Model of an ion on its first red and second blue sidebands with a Stark term and a Kerr term: seventh level of a sector

A doublet (σz = ±1, σ₊ = σ₋† = |↑⟩⟨↓|) couples to an untruncated oscillator a. In units of a's quantum,
H = a†a + 0.1σz − 0.1σz a†a + 0.25a†²a² + 0.8(aσ₊ + a†σ₋) + 0.3(a†²σ₊ + a²σ₋).
Enclose the seventh-lowest eigenvalue E among the states that H connects to |0,↓⟩ (no quanta).

Bounds are rounded outwards (lower ones down, upper ones up). Gaps and percentage errors come from the printed numbers.

aσ₊ annihilates |0,↓⟩, and a†²σ₊ and a†σ₋ alternately generate |0,↓⟩, |2,↑⟩, |3,↓⟩, |5,↑⟩, |6,↓⟩, …. In this chain d(n) = ⟨n|H|n⟩ and β(n) = ⟨n−1|H|n⟩², counting sites from 0.
|3j,↓⟩: d(2j) = 3j − 0.1 + 0.1(3j) + 0.25(3j)(3j−1) = 2.25j² + 2.55j − 0.1, β(2j) = 0.64(3j).
|3j+2,↑⟩: d(2j+1) = (3j+2) + 0.1 − 0.1(3j+2) + 0.25(3j+2)(3j+1) = 2.25j² + 4.95j + 2.4, β(2j+1) = 0.09(3j+2)(3j+1).
Thus d = −0.1, 2.4, 4.7, 9.6, 14, 21.3, 27.8, 37.5, … and β = 0, 0.18, 1.92, 1.8, 3.84, 5.04, 5.76, 9.9, ….

For any weight q > 0, a link can lower the energy by at most qψ(n)² + (β/q)ψ(n−1)², by a completed square. So H ≥ diag R, with R(n) = d(n) − q(n) − β(n+1)/q(n+1) and q(0) = 0. For the tail, q(2j) = 0.8(3j) and q(2j+1) = 0.8(3j+2) give
R(2j) = 2.25j² + 2.55j − 0.1 − 0.8(3j) − 0.1125(3j+1) = 2.25j² − 0.1875j − 0.2125,
R(2j+1) = 2.25j² + 4.95j + 2.4 − 0.8(3j+2) − 0.8 = 2.25j² + 2.55j.
Beyond site 9, R(n) ≥ R(10) = 55.1 ≥ x = 27.698, so there the pivots of H − x, eliminated inwards by p(n) = d(n) − x − β(n+1)/p(n+1), are at least q(n). From q(10) = 12, rounding down:
p(9): 30.502 − 9.6/12 → 29.702
p(8): 18.402 − 16.38/29.702 → 17.85
p(7): 9.802 − 7.68/17.85 → 9.371
p(6): 0.102 − 9.9/9.371 → −0.955
p(5): −6.398 + 5.76/0.955 → −0.367
p(4): −13.698 + 5.04/0.367 → 0.034
p(3): −18.098 − 3.84/0.034 → −131.04
p(2): −22.998 + 1.8/131.04 → −22.985
p(1): −25.298 + 1.92/22.985 → −25.215
p(0): −27.798 + 0.18/25.215 → −27.791
With six negative pivots, Sylvester's law of inertia allows at most six levels below x, so E ≥ 27.698.

Cutting the chain after site 9 can only raise each level (Ritz). At x = 27.7, rounding up:
p(9): 30.5 → 30.5
p(8): 18.4 − 16.38/30.5 → 17.863
p(7): 9.8 − 7.68/17.863 → 9.371
p(6): 0.1 − 9.9/9.371 → −0.956
p(5): −6.4 + 5.76/0.956 → −0.374
p(4): −13.7 + 5.04/0.374 → −0.224
p(3): −18.1 + 3.84/0.224 → −0.957
p(2): −23 + 1.8/0.957 → −21.119
p(1): −25.3 + 1.92/21.119 → −25.209
p(0): −27.8 + 0.18/25.209 → −27.792
Seven are negative, so E < 27.7.

Likewise, with more digits and enough sites to converge, for levels 1 to 8:
level | uncoupled | lower | upper
1 | −0.1 | −0.1829 | −0.1828
2 | 2.4 | 1.7794 | 1.7795
3 | 4.7 | 5.0112 | 5.0113
4 | 9.6 | 9.1608 | 9.1609
5 | 14 | 14.1355 | 14.1356
6 | 21.3 | 21.0988 | 21.0989
7 | 27.8 | 27.6994 | 27.6995
8 | 37.5 | 37.5600 | 37.5601
Levels 1 and 2 stay at least 1.96 apart.

Levels 6 to 8 have the mean spacing D ≈ 8.23. Each row is a separate certificate, whose pivots keep more digits than the worked ones.
last site kept | lower (pivots) | upper (chain cut there) | gap/D | time
6 | 27.64 | 28.63 | 0.12 | 4 ms
7 | 27.665 | 27.737 | 0.0087 | 4 ms
8 | 27.6973 | 27.7006 | 4.0e-4 | 5 ms
9 | 27.699384 | 27.699416 | 3.9e-6 | 5 ms
10 | 27.69940648 | 27.69940689 | 5.0e-8 | 5 ms
11 | 27.6994067911 | 27.6994067926 | 1.8e-10 | 4 ms

The uncertified eigenvector's largest weights are 78.2% on |9,↓⟩, 12.4% on |8,↑⟩ and 8.8% on |11,↑⟩, with ⟨a†a⟩ ≈ 9.05 and ⟨σz⟩ ≈ −0.575. Second-order perturbation theory about site 6 gives 27.8 + 5.76/6.5 − 9.9/9.7 ≈ 27.666, which is too low by 0.41% of D.